Intermediate Hamiltonians for a Jaffe halo

In the continuum in three dimensions, H = −½∇² + V(r) (ħ = 1, unit mass), with V(r) = −0.5 ln(1 + 1/r). Bound the lowest level E with ℓ = 0 and with ℓ = 1, by splitting off a solvable Coulomb Hamiltonian H₀ and projecting the rest on N functions. Errors, in brackets, are relative to the binding energy.

Bounds are rounded outwards (lower ones down, upper ones up), and the Sturmians' κ and Z in the safe direction. Errors come from the printed numbers.

Write H = H₀ + W with W > 0. By Cauchy–Schwarz, W ≥ Σ|i⟩(B⁻¹)ᵢⱼ⟨j| for any N functions, where Bᵢⱼ = ⟨i|1/W|j⟩. Bazley takes H₀'s lowest eigenstates, so the levels are bounded below by those of an N×N matrix, but capped at the first level of H₀ that is left out. Ritz's upper bound uses ⟨i|W|j⟩ in place of B⁻¹. Integrals and eigenvalues are enclosed in interval arithmetic, and errors are measured from the middle of a validated node count's interval. The tables give that matrix's lowest eigenvalue, the cap, and the resulting bounds.

For ℓ = 0, −0.07974938 < E < −0.07974937, and the next level is between −0.02455 and −0.02454. The base potential −0.53/r leaves W = 0.53/r − 0.5 ln(1/r + 1). H₀'s levels begin −0.14045, −0.0351125 and about −0.0156056, and its first two reduced radial functions are r e^(−53r/100) and (1 − 53r/200)r e^(−53r/200). In the first, ⟨1/W⟩ ≈ 31.46045, whose inverse 0.0317859 replaces ⟨W⟩ ≈ 0.0843535. For N = 2, with normalized functions, B ≈ [[31.46045, −20.56758], [−20.56758, 229.6582]] and B⁻¹ ≈ [[0.0337627, 0.00302370], [0.00302370, 0.00462509]].
N | matrix's lowest | cap | lower | Ritz | lower, next level
1 | −0.10866 | −0.0351125 | −0.1087 (36%) | −0.0560 (30%) | −0.0352 (43%)
2 | −0.10681 | −0.0156056 | −0.1069 (34%) | −0.0678 (15%) | −0.0304 (24%)
3 | −0.10629 | −0.00877813 | −0.1063 (33%) | −0.0690 (13%) | −0.0300 (22%)
4 | −0.10607 | −0.005618 | −0.1061 (33%) | −0.0695 (13%) | −0.0299 (22%)
6 | −0.10590 | −0.00286633 | −0.1059 (33%) | −0.0698 (12%) | −0.0298 (21%)

The deeper base −2.8/r, tuned for N = 6, has the levels −3.92, −0.98 and −98/225. In its lowest state, ⟨1/W⟩ ≈ 0.2141938, whose inverse 4.66867 replaces ⟨W⟩ ≈ 7.23480. For N = 2, with normalized functions, B ≈ [[0.214194, −0.0838403], [−0.0838403, 0.898145]] and B⁻¹ ≈ [[4.84572, 0.452340], [0.452340, 1.15563]].
N | matrix's lowest | cap | lower | Ritz | lower, next level
1 | 0.7487 | −0.98 | −0.980 (1130%) | 3.32 (4260%) | −0.980 (3890%)
2 | −0.03692 | −98/225 | −0.436 (447%) | 0.0154 (119%) | −0.436 (1680%)
3 | −0.08239 | −0.245 | −0.245 (207%) | −0.0730 (8.5%) | −0.245 (898%)
4 | −0.08400 | −0.1568 | −0.1568 (97%) | −0.0773 (3.1%) | −0.157 (540%)
6 | −0.08401 | −0.08 | −0.0841 (5.5%) | −0.0773 (3.1%) | −0.0800 (226%)
The cap sets the lower bound on E at N = 1, 2, 3 and 4.

Bound Coulomb states are not complete, but the Sturmians Sₙ, which are r e^(−κr) times Laguerre polynomials orthonormal in the weight 1/r, are. With a base −Z/r, they make H₀ + ½κ² diagonal, with entries κ(n + 1) − Z for n = 0, 1, …. Projecting W on Sₙ/r then proves E ≥ −½κ² if that diagonal plus B⁻¹ is positive, and no omitted entry is negative. Any Z ≥ 0.5 keeps W positive, and Z is taken about as large as the omitted entries allow. The Ritz column uses its own κ, at which −½κ² is its result. For N = 1, κ = 0.40032 and Z = 0.8 give the entries −0.39968 and 0.00064, and B⁻¹ ≈ 0.399691 lifts the first to 0.000011. For N = 2, κ = 0.39954 and Z = 1.19 give the entries −0.79046, −0.39092 and 0.00862. Then B ≈ [[1.2604337, −0.076478023], [−0.076478023, 1.2995071]], and the sum [[0.0057609, 0.046859], [0.046859, 0.38136]] has determinant 1.2×10⁻⁶.
N | κ | Z | lower | Sturmian Ritz | time
1 | 0.40032 | 0.8 | −0.08013 (0.48%) | −0.0772 (3.2%) | 0.2 s
2 | 0.39954 | 1.19 | −0.079817 (0.085%) | −0.07944 (0.39%) | 0.5 s
3 | 0.399438 | 1.5 | −0.079776 (0.033%) | −0.079668 (0.10%) | 0.7 s
4 | 0.399396 | 1.9 | −0.0797586 (0.012%) | −0.079719 (0.038%) | 1.1 s
6 | 0.3993775 | 2.7 | −0.0797512 (0.0023%) | −0.0797426 (0.0085%) | 1.9 s
From below, one Sturmian beats the best result with six bound states.

For ℓ = 1, −0.0272624594 < E < −0.0272624592, and the next level is between −0.012666 and −0.012665. With the base −0.53/r, H₀'s levels begin −0.0351125, −2809/180000 and about −0.00877813, and its first two reduced radial functions are r²e^(−53r/200) and (1 − 53r/600)r²e^(−53r/300). In the first, ⟨1/W⟩ ≈ 179.012, whose inverse 0.00558622 replaces ⟨W⟩ ≈ 0.00902908. For N = 2, with normalized functions, B ≈ [[179.012, −91.9128], [−91.9128, 593.770]] and B⁻¹ ≈ [[0.00606854, 0.000939381], [0.000939381, 0.00182957]].
N | matrix's lowest | cap | lower | Ritz | lower, next level
1 | −0.02953 | −0.0156056 | −0.0296 (8.6%) | −0.0260 (4.6%) | −0.0157 (24%)
2 | −0.029102 | −0.00877813 | −0.0292 (7.1%) | −0.02670 (2.1%) | −0.0138 (9.0%)
3 | −0.02896 | −0.005618 | −0.0290 (6.4%) | −0.02680 (1.7%) | −0.01356 (7.1%)
4 | −0.028901 | −0.00390139 | −0.0290 (6.4%) | −0.02685 (1.5%) | −0.01350 (6.6%)
6 | −0.02884 | −0.00219453 | −0.0289 (6.0%) | −0.02688 (1.4%) | −0.01345 (6.2%)

The deeper base −1.8/r, tuned for N = 6, has the levels −0.405, −0.18 and −81/800. In its lowest state, ⟨1/W⟩ ≈ 2.027288, whose inverse 0.493270 replaces ⟨W⟩ ≈ 0.630633. For N = 2, with normalized functions, B ≈ [[2.02729, −0.748930], [−0.748930, 5.21363]] and B⁻¹ ≈ [[0.520913, 0.0748283], [0.0748283, 0.202554]].
N | matrix's lowest | cap | lower | Ritz | lower, next level
1 | 0.0883 | −0.18 | −0.180 (560%) | 0.226 (929%) | −0.180 (1320%)
2 | −0.01896 | −81/800 | −0.1013 (272%) | −0.0141 (48%) | −0.1013 (700%)
3 | −0.026988 | −0.0648 | −0.0648 (138%) | −0.02664 (2.3%) | −0.0648 (412%)
4 | −0.0272941 | −0.045 | −0.0450 (65%) | −0.027224 (0.14%) | −0.0450 (255%)
6 | −0.0272953 | −81/3200 | −0.027296 (0.12%) | −0.027226 (0.13%) | −0.0254 (101%)
The cap sets the lower bound on E at N = 1, 2, 3 and 4.

With Sturmians, the entries are κ(n + 2) − Z. For N = 1, κ = 0.233599 and Z = 0.7 give the entries −0.232802 and 0.000797, and B⁻¹ ≈ 0.2328041 lifts the first to 2.1×10⁻⁶. For N = 2, κ = 0.233522 and Z = 0.93 give the entries −0.462956, −0.229434 and 0.004088. Then B ≈ [[2.15790705, −0.0680867784], [−0.0680867784, 2.16988242]], and the sum [[0.000915245, 0.0145554], [0.0145554, 0.231877]] has determinant 3.6×10⁻⁷.
N | κ | Z | lower | Sturmian Ritz | time
1 | 0.233599 | 0.7 | −0.027285 (0.083%) | −0.02713 (0.49%) | 0.2 s
2 | 0.233522 | 0.93 | −0.0272663 (0.014%) | −0.027245 (0.064%) | 0.4 s
3 | 0.2335101 | 1.16 | −0.0272635 (0.0038%) | −0.0272576 (0.018%) | 0.8 s
4 | 0.2335072 | 1.4 | −0.02726281 (0.0013%) | −0.0272607 (0.0065%) | 0.9 s
6 | 0.2335061 | 1.8 | −0.027262550 (0.00033%) | −0.02726210 (0.0013%) | 1.7 s
From below, one Sturmian beats the best result with six bound states.